A band-filling lower bound for the infinite-U Hubbard model on the triangular lattice at n = 2/5

Spin-½ electrons move on an infinite two-dimensional lattice, and the operators c are projected so that no site is doubly occupied. The bond vectors, in the lattice basis, are (1,0), (0,1), (1,1). Each site has six bonds.

  H = −Σ_bonds t T_ij,

with T_ij = Σ_σ (c†_iσ c_jσ + h.c.) and n_i = n_i↑ + n_i↓. Here t = −1. There are n = 2/5 electrons per site, and e is the ground-state energy per site. How well does Pauli's principle for the projected operators bound e?

Bounds are rounded outwards (lower ones down, upper ones up), and a tiny safety margin can shift even round values. Gaps come from the printed numbers.

All sites are equivalent, so a ground state averaged over lattice symmetries and spin rotations has ⟨n_iσ⟩ = 1/5. The projected operators obey {c_iσ, c†_jσ} = δ_ij (1 − n_i,−σ), so a level ε of the hopping matrix holds at most 4/5 of an electron of each spin. For any μ,
  e ≥ 0.4μ + 2 avg f(ε), with f = min(0, τ) and τ = (4/5)(ε − μ),
where avg is the mean over the levels.

The band is ε = 2 cos k₁ + 2 cos k₂ + 2 cos(k₁ + k₂). Let w sum the products of t over the walks of j steps from the origin to each site. By j:
    1: −1 on (−1,−1), (−1,0), (0,−1), (0,1), (1,0), (1,1). Σw² = 6.
    2: 6 on (0,0); 2 on (−2,−1), (−1,−2), (−1,−1), (−1,0), (−1,1), (0,−1), (0,1), (1,−1), (1,0), (1,1), (1,2), (2,1); 1 on (−2,−2), (−2,0), (0,−2), (0,2), (2,0), (2,2). Σw² = 90.
    3: −15 on 6 sites; −12 on (0,0); −6 on 12 sites; −3 on 12 sites; −1 on 6 sites. Σw² = 2040.
    4: 90 on (0,0); 60 on 6 sites; 48 on 6 sites; 34 on 6 sites; 16 on 12 sites; 12 on 6 sites; 6 on 6 sites; 4 on 12 sites; 1 on 6 sites. Σw² = 54810.
    5: −360 on (0,0); −340 on 6 sites; −220 on 6 sites; −200 on 6 sites; −120 on 12 sites; −75 on 6 sites; −40 on 6 sites; −35 on 12 sites; −20 on 6 sites; −10 on 12 sites; −5 on 12 sites; −1 on 6 sites. Σw² = 1588356.
    6: 2040 on (0,0); 1680 on 6 sites; 1320 on 6 sites; 1095 on 6 sites; 690 on 12 sites; 530 on 6 sites; 330 on 6 sites; 270 on 12 sites; 156 on 6 sites; 90 on 12 sites; 66 on 12 sites; 30 on 6 sites; 20 on 6 sites; 15 on 12 sites; 6 on 12 sites; 1 on 6 sites. Σw² = 47977776.
The moment M_j = avg ε^j is (−1)^j w at the start, and M_2j = Σw². These and longer walks give M_1 = 0, M_2 = 6, M_3 = 12, M_4 = 90, M_5 = 360, M_6 = 2040, M_7 = 10080 and M_8 = 54810.

A site's |t| add up to 6, so x = ε/6 lies in [−1, 1], and any polynomial p(x) ≤ f there gives a bound. It suffices that p ≤ 0 and p ≤ τ, which exact root isolation confirms. The mean of x^j is M_j/6^j.
  μ = −1.4: τ = 0.8ε + 1.12, p = −2.551x² + 1.209x − 0.144, and −0.56 + 2(−0.144 − 2.551 × 1/6) gives e ≥ −1.6984.
  μ = −1.9: τ = 0.8ε + 1.52, p = −3.274x⁴ + 4.262x³ − 1.043x² − 0.224x − 0.01, and −0.76 + 2(−0.01 − 1.043 × 1/6 + 4.262 × 1/18 − 3.274 × 5/72) gives e ≥ −1.1089.
  μ = −2.1: τ = 0.8ε + 1.68, p = −6.081x⁶ + 12.569x⁵ − 7.535x⁴ + 0.393x³ + 0.659x² − 0.058x − 0.02, and −0.84 + 2(−0.02 + 0.659 × 1/6 + 0.393 × 1/18 − 7.535 × 5/72 + 12.569 × 5/108 − 6.081 × 85/1944) gives e ≥ −1.0312.
For the last, with each entry rounded from its exact value:
ε | τ | f | p
−6 | −3.120 | −3.120 | −25.881
−4.5 | −1.920 | −1.920 | −6.221
−3 | −0.720 | −0.720 | −0.834
−1.5 | 0.480 | 0 | −0.014
0 | 1.680 | 0 | −0.020
1.5 | 2.880 | 0 | −0.006
3 | 4.080 | 0 | −0.008
4.5 | 5.280 | 0 | −0.011
6 | 6.480 | 0 | −0.073

Upper bounds come from trial states. Uncorrelated sites, filled at random, have energy 0. A Fermi sea with one fixed spin direction on each site (a net spin of 0.20 per site) gives e ≤ −0.8724. Separate strips holding 5/6 of the bonds, in matrix-product states of bond dimension 50, give e ≤ −0.7867. A gap is the distance from a lower bound to −0.8724, relative to the energy 0.8724 gained over the uncorrelated sites.

Higher degrees use longer walks:
highest degree allowed | μ | lower bound | gap | seconds
2 | −1.4 | −1.6984 | 95% | 0.1
4 | −1.9 | −1.1089 | 27% | 0.1
6 | −2.1 | −1.0312 | 18% | 0.2
8 | −2.15 | −1.0194 | 17% | 0.2
12 | −2.08 | −1.0095 | 16% | 0.4
16 | −2 | −0.9982 | 14% | 0.4
24 | −2.02 | −0.9862 | 13% | 1

Without the projection, the degree-24 bound on the free band is −1.0235, a gap of 17%.

Anderson's bound instead spreads one cell of H − μN over equivalent terms of an operator h on the sites 00 01 10 11 12 21, numbered from 1, and takes its lowest level over all particle numbers. Sites are named by position, so 10 is the site at (1,0). The best weights, at μ = −2.29, round to
  h = 0.72(T_12 + T_13)/2 + 0.59 T_14 + 0.87(T_24 + T_34)/2 + 0.44(T_25 + T_36)/2 + 0.38(T_45 + T_46)/2 + 0.43 n_1 + 0.78(n_2 + n_3)/2 + 0.84 n_4 + 0.24(n_5 + n_6)/2.
With 0, 1, 2, … electrons the lowest levels are about 0.00, −0.193, −0.213, −0.211, −0.01, 0.50, 2.29. The proved minimum gives e ≥ −0.2132 − 2.29 × 0.4 = −1.1292. A separate certificate, not shown, has less rounded coefficients, and its own minimum over all particle numbers gives −1.1263.
Below, n varies, and new upper bounds are from mean-field states.
n | no projection | degree 24 | cluster | upper bound
1/8 | −0.3590 | −0.3579 | −0.3751 | −0.3357
1/4 | −0.6811 | −0.6705 | −0.7501 | −0.6078
2/5 | −1.0235 | −0.9862 | −1.1263 | −0.8724
1/2 | −1.2328 | −1.1606 | −1.3417 | −0.9882
3/4 | −1.6845 | −1.2982 | −1.1681 | −0.9151
7/8 | −1.8602 | −0.9759 | −0.7501 | −0.5922
The cluster beats the degree-24 bound at n = 3/4 and 7/8.

Result: −0.9862 ≤ e ≤ −0.8724, a gap of 13%. The lower bound comes from band filling at degree 24, by a separate certificate that is not shown.